Local energies for a lattice exciton on a wheel with five spokes

The bonds ⟨ij⟩ are 1–2, 1–5, 1–6, 2–3, 2–6, 3–4, 3–6, 4–5, 4–6, 5–6. An electron hops with amplitude −t and a hole with −t′. They have energy U on the same site and V on bonded sites. Enclose the lowest eigenvalue E₀ for
  (a) t = 1 on 1–2, 1–5, 2–3, 3–4, 4–5 and 2 elsewhere; t′ = 3 on 1–2, 1–5, 2–3, 3–4, 4–5 and 2 elsewhere; U = −8; V = 0
  (b) t = 1 on 1–2, 1–5, 2–3, 3–4, 4–5 and 2 elsewhere; t′ = 2 on 1–2, 1–5, 2–3, 3–4, 4–5 and 3 elsewhere; U = −4; V = −2
  (c) t = 1; t′ = 4; U = −2; V = −2

Bounds are rounded outwards (lower ones down, upper ones up). Percentages come from the rounded numbers as printed.

(a) Let ψ depend on the particles' sites, in the order named. No off-diagonal element is positive, so by Perron–Frobenius some ground state is nonnegative and has every symmetry. Up to the site permutations (1 2 3 4 5) and (1 2)(3 5), the amplitudes (with their weights) are ψ₁ on [1,1] (5), ψ₂ on [1,2] (10), ψ₃ on [1,3] (10), ψ₄ on [1,6] (5), ψ₅ on [6,1] (5), ψ₆ on [6,6] (1). The weight w counts the configurations that share an amplitude. H is symmetric for the squared norm Σ wψ², and ⟨H⟩ = Σ wψ(Hψ)/Σ wψ². On the amplitudes, H acts as
  (Hψ)₁ = −8ψ₁ − 8ψ₂ − 2ψ₄ − 2ψ₅
  (Hψ)₂ = −4ψ₁ − 4ψ₃ − 2ψ₄ − 2ψ₅
  (Hψ)₃ = −4ψ₂ − 4ψ₃ − 2ψ₄ − 2ψ₅
  (Hψ)₄ = −2ψ₁ − 4ψ₂ − 4ψ₃ − 2ψ₄ − 2ψ₆
  (Hψ)₅ = −2ψ₁ − 4ψ₂ − 4ψ₃ − 6ψ₅ − 2ψ₆
  (Hψ)₆ = −10ψ₄ − 10ψ₅ − 8ψ₆
The row sums are −20, −12, −12, −14, −18, −28, so E₀ ≥ −28 (Gershgorin).

For any positive ψ, the lowest level is a weighted average of the entry-by-entry ratios Hψ/ψ, as the overlap of ψ with that nonnegative ground state shows. So the least ratio is a lower bound (Barta), while ⟨H⟩ is an upper bound. ψ = (3, 2, 2, 2, 3, 5) gives Hψ = (−50, −30, −26, −36, −50, −90), with ratios of about −16.67, −15, −13, −18, −16.67, −18. The least gives E₀ ≥ −18, and ⟨H⟩ = (−750 − 600 − 520 − 360 − 750 − 450)/(45 + 40 + 40 + 20 + 45 + 25) = −686/43 ≤ −15.9534.

ψ = (8, 5, 4, 6, 8, 16) gives Hψ = (−132, −76, −64, −96, −132, −268), with ratios −16.5, −15.2, −16, −16, −16.5, −16.75. The least gives E₀ ≥ −67/4 = −16.75, and ⟨H⟩ = (−5280 − 3800 − 2560 − 2880 − 5280 − 4288)/(320 + 250 + 160 + 180 + 320 + 256) ≤ −16.2099.

ψ = (29, 17, 14, 22, 30, 63) gives Hψ = (−472, −276, −228, −352, −488, −1024), with ratios of about −16.28, −16.24, −16.29, −16, −16.27, −16.25. The least gives E₀ ≥ −114/7 ≥ −16.2858, and ⟨H⟩ = (−68440 − 46920 − 31920 − 38720 − 73200 − 64512)/(4205 + 2890 + 1960 + 2420 + 4500 + 3969) = −4496/277 ≤ −16.2310.

Hence −16.2858 ≤ E₀ ≤ −16.2310, a gap of 0.67% of the trial energy's depth below the best unsymmetrized configuration (at −8). Numerically (uncertified) E₀ ≈ −16.2316, so the lower bound has 99% of the slack.

(b) Now
  (Hψ)₁ = −4ψ₁ − 6ψ₂ − 3ψ₄ − 2ψ₅
  (Hψ)₂ = −3ψ₁ − 2ψ₂ − 3ψ₃ − 3ψ₄ − 2ψ₅
  (Hψ)₃ = −3ψ₂ − 3ψ₃ − 3ψ₄ − 2ψ₅
  (Hψ)₄ = −3ψ₁ − 6ψ₂ − 6ψ₃ − 4ψ₄ − 2ψ₆
  (Hψ)₅ = −2ψ₁ − 4ψ₂ − 4ψ₃ − 6ψ₅ − 3ψ₆
  (Hψ)₆ = −10ψ₄ − 15ψ₅ − 4ψ₆
The row sums are −15, −13, −11, −21, −19, −29, so E₀ ≥ −29.

ψ = (2, 2, 2, 3, 3, 6) gives Hψ = (−35, −31, −27, −54, −56, −99), with ratios of about −17.5, −15.5, −13.5, −18, −18.67, −16.5. The least gives E₀ ≥ −56/3 ≥ −18.6667, and ⟨H⟩ = (−350 − 620 − 540 − 810 − 840 − 594)/(20 + 40 + 40 + 45 + 45 + 36) = −1877/113 ≤ −16.6106.

ψ = (6, 5, 4, 8, 9, 17) gives Hψ = (−96, −82, −69, −138, −153, −283), with ratios of about −16, −16.4, −17.25, −17.25, −17, −16.65. The least gives E₀ ≥ −69/4 = −17.25, and ⟨H⟩ = (−2880 − 4100 − 2760 − 5520 − 6885 − 4811)/(180 + 250 + 160 + 320 + 405 + 289) = −6739/401 ≤ −16.8054.

ψ = (15, 13, 11, 22, 24, 45) gives Hψ = (−252, −218, −186, −367, −405, −760), with ratios of about −16.8, −16.77, −16.91, −16.68, −16.875, −16.89. The least gives E₀ ≥ −186/11 ≥ −16.9091, and ⟨H⟩ = (−18900 − 28340 − 20460 − 40370 − 48600 − 34200)/(1125 + 1690 + 1210 + 2420 + 2880 + 2025) ≤ −16.8167.

Hence −16.9091 ≤ E₀ ≤ −16.8167, a gap of 0.72% of the trial energy's depth below the best unsymmetrized configuration (at −4). Numerically E₀ ≈ −16.8173, so the lower bound has over 99% of the slack.

(c) Now
  (Hψ)₁ = −2ψ₁ − 10ψ₂ − 4ψ₄ − ψ₅
  (Hψ)₂ = −5ψ₁ − 2ψ₂ − 5ψ₃ − 4ψ₄ − ψ₅
  (Hψ)₃ = −5ψ₂ − 5ψ₃ − 4ψ₄ − ψ₅
  (Hψ)₄ = −4ψ₁ − 8ψ₂ − 8ψ₃ − 4ψ₄ − ψ₆
  (Hψ)₅ = −ψ₁ − 2ψ₂ − 2ψ₃ − 10ψ₅ − 4ψ₆
  (Hψ)₆ = −5ψ₄ − 20ψ₅ − 2ψ₆
The row sums are −17, −17, −15, −25, −19, −27, so E₀ ≥ −27.

ψ = (2, 2, 2, 3, 3, 5) gives Hψ = (−39, −39, −35, −57, −60, −85), with ratios −19.5, −19.5, −17.5, −19, −20, −17. The least gives E₀ ≥ −20, and ⟨H⟩ = (−390 − 780 − 700 − 855 − 900 − 425)/(20 + 40 + 40 + 45 + 45 + 25) = −810/43 ≤ −18.8372.

ψ = (9, 9, 8, 13, 13, 19) gives Hψ = (−173, −168, −150, −243, −249, −363), with ratios of about −19.22, −18.67, −18.75, −18.69, −19.15, −19.11. The least gives E₀ ≥ −173/9 ≥ −19.2223, and ⟨H⟩ = (−7785 − 15120 − 12000 − 15795 − 16185 − 6897)/(405 + 810 + 640 + 845 + 845 + 361) = −4099/217 ≤ −18.8894.

ψ = (37, 36, 32, 52, 57, 83) gives Hψ = (−699, −682, −605, −983, −1075, −1566), with ratios of about −18.89, −18.94, −18.91, −18.90, −18.86, −18.87. The least gives E₀ ≥ −341/18 ≥ −18.9445, and ⟨H⟩ = (−129315 − 245520 − 193600 − 255580 − 306375 − 129978)/(6845 + 12960 + 10240 + 13520 + 16245 + 6889) ≤ −18.8963.

Hence −18.9445 ≤ E₀ ≤ −18.8963, a gap of 0.29% of the trial energy's depth below the best unsymmetrized configuration (at −2). Numerically E₀ ≈ −18.8965, so the lower bound has over 99% of the slack.